Josephson array at offset charge 1/3 on the simple cubic lattice: moment bootstrap

On the infinite simple cubic lattice, each site has a phase θ and an integer charge n = −i∂/∂θ. A site has 6 neighbours. With ν = n − 1/3 and θ_ij = θ_i − θ_j,
H = ½ Σ ν_i² − 0.1 Σ_⟨ij⟩ cos θ_ij.
Bound the ground-state energy per site, e.

Bounds and proved ranges are rounded outwards (lower ends down, upper ends up). Gaps come from the rounded bounds.

A first lower bound is an uncertainty relation. Let C + iS = 0.1 Σ_j exp i(θ − θ_j) around a site, so that C² + S² ≤ 0.36. For A = ν − i(2/3)S, A†A ≥ 0 reads ν² ≥ (2/3)C − (4/9)S². A site's energy is at least ½ν² − ½C ≥ (2/9)C² − (1/6)C − 0.08, so e ≥ −0.11125. Using instead ν² ≥ 1/9 and C ≤ 0.6 gives −11/45.

Trial states give the upper bounds 0.0186 from a mean-field product with ⟨n⟩ = 0.25 and |⟨exp iθ⟩| = 0.60; 0.0168 from a product of clusters of 4 sites.

The bootstrap works with the moments of a large periodic lattice's ground state, which stays a ground state when averaged over the space group, complex conjugation and the global phase. Let 1 be a neighbour of site 0, with a prime for another such neighbour, and average over the choices. Products are Weyl-ordered. Then
e = ½⟨ν²⟩ − 0.3⟨cos(θ₀ − θ₁)⟩.
Minimizing this under constraints that the ground state obeys gives a lower bound. For any operators O, the matrix ⟨O†O′⟩ is positive (positivity), and ⟨[H, O]⟩ = 0 (stationarity). As no O can lower the energy, the matrix G(O, O′) = ½⟨O†[H, O′] + O′†[H, O]⟩ is positive too (stability). For example,
⟨[H, ν₀ exp i(θ₀ − θ₁)]⟩ = −0.05 − ¼⟨cos(θ₁ − θ₁′)⟩ − ⟨ν₀ν₁ cos(θ₀ − θ₁)⟩ + ⟨ν₀² cos(θ₀ − θ₁)⟩ + 0.05⟨cos(2θ₀ − 2θ₁)⟩ + ¼⟨cos(2θ₀ − θ₁ − θ₁′)⟩ = 0
G(exp(iθ), exp(iθ)) = 1/2 + ⟨ν⟩
G(exp(−iθ), exp(−iθ)) = 1/2 − ⟨ν⟩
G(exp i(θ₀ − θ₁), exp i(θ₀ − θ₁)) = 1

The first rung is positivity for the operators 1, ν₀, and ν_j and exp ±iθ_0j for the 6 neighbours j of site 0. Later rungs add stationarity and stability, which grow with the moments in use, and these groups of operators (not counting any that the first rung has):
phases (25 operators): exp iθ within two steps
far (78 operators): ν and exp iθ_ij on bonds with an end within one step
two-step (66 operators): exp iθ_ik for two-step paths ijk that contain site 0
doubles (102 operators): exp 2iθ_ij on bonds at site 0, and exp ±i(θ_ji + θ_jk) for paths ijk that contain site 0
kicks (76 operators): exp iθ_i times 1, ν_i, ν_j or exp iθ_ij, and adjoints, on the same bonds
currents (24 operators): ν_i exp ±iθ_ij there
integers: ⟨O†N(N − 1)O′⟩ is positive for phase factors O, as N = n₀ or n₀ + n_j is a whole number
Each dual certificate is checked in interval arithmetic. Its residual is controlled by a priori bounds from ⟨ν²⟩ ≤ 0.72, which holds because e is at most the energy of n = 0.

Each row keeps the earlier constraints. Where there was a choice, the first column shows the gap that each candidate would leave, and the best was taken. Gaps to 0.0168 are relative to the best trial state's gain over the state n = 0, which is 1/18 − 0.0168 ≈ 0.0388.
gap if added | added | moments | largest matrix | e ≥ | gap | seconds (other candidates excluded)
– | first rung | 14 | 20 | −0.0806 | 251% | 0.01
phases 251%, far 240%, two-step 194%, doubles 187%, kicks 147%, currents 147%, integers 208%, stationarity 251%, stability 251% | kicks | 48 | 38 | −0.0401 | 147% | 0.06
phases 147%, far 146%, two-step 145%, doubles 147%, currents 146%, integers 82%, stationarity 143%, stability 147% | integers | 82 | 38 | −0.0150 | 82% | 0.08
phases 82%, far 82%, two-step 81%, doubles 82%, currents 74%, stationarity 77%, stability 82% | currents | 84 | 44 | −0.0121 | 74% | 0.1
phases 74%, far 66%, two-step 56%, doubles 70%, stationarity 71%, stability 74% | two-step | 318 | 110 | −0.0049 | 56% | 0.5
phases 56%, far 54%, doubles 54%, stationarity 55%, stability 56% | far | 440 | 188 | −0.0040 | 54% | 2
phases 54%, doubles 51%, stationarity 51%, stability 54% | stationarity | 440 | 188 | −0.0030 | 51% | 2
phases 51%, doubles 47%, stability 51% | doubles | 719 | 290 | −0.0015 | 47% | 8
phases 47%, stability 47% | phases | 719 | 290 | −0.0015 | 47% | 10
– | stability | 782 | 290 | −0.0015 | 47% | 10
The last rung has 35 stationarity equations. Its gap is 114% without integers, 69% without currents, 57% without two-step, 52% without far, 51% without stationarity, 51% without doubles and still 47% without any one of phases, stability or kicks.

Some optimal moments of the first and last rungs follow. They are uncertified, and quantities at an optimum use their unrounded values. Extremizing a moment on the last rung, with the energy held below the best trial state's, proves a range for it. A dash marks a first-rung moment that isn't in e, or a range that wasn't calculated.
moment | first rung | last rung | proved range
⟨ν⟩ | – | −0.09 | −0.26 to 0.15
⟨ν²⟩ | 0.11 | 0.25 | 0.16 to 0.33
⟨cos(θ₀ − θ₁)⟩ | 0.45 | 0.42 | 0.22 to 0.50
⟨ν₀ν₁⟩ | – | −0.023 | –
⟨cos(2θ₀ − 2θ₁)⟩ | – | 0.021 | –
The mean charge ⟨n⟩ = ⟨ν⟩ + 1/3 is strictly between 0 and 1, which excludes a Mott insulator of integer filling. In all, −0.0015 ≤ e ≤ 0.0168.

With kicks, integers, currents, two-step and far added, at other Josephson couplings:
factor | e ≥ | trial state's e | ⟨ν⟩
1/4 | 0.05449 | 0.05463 | −0.3336 to −0.3300
1/2 | 0.0470 | 0.0519 | −0.34 to −0.10
2 | −0.155 | −0.119 | −0.30 to 0.26
4 | −0.534 | −0.496 | −0.28 to 0.28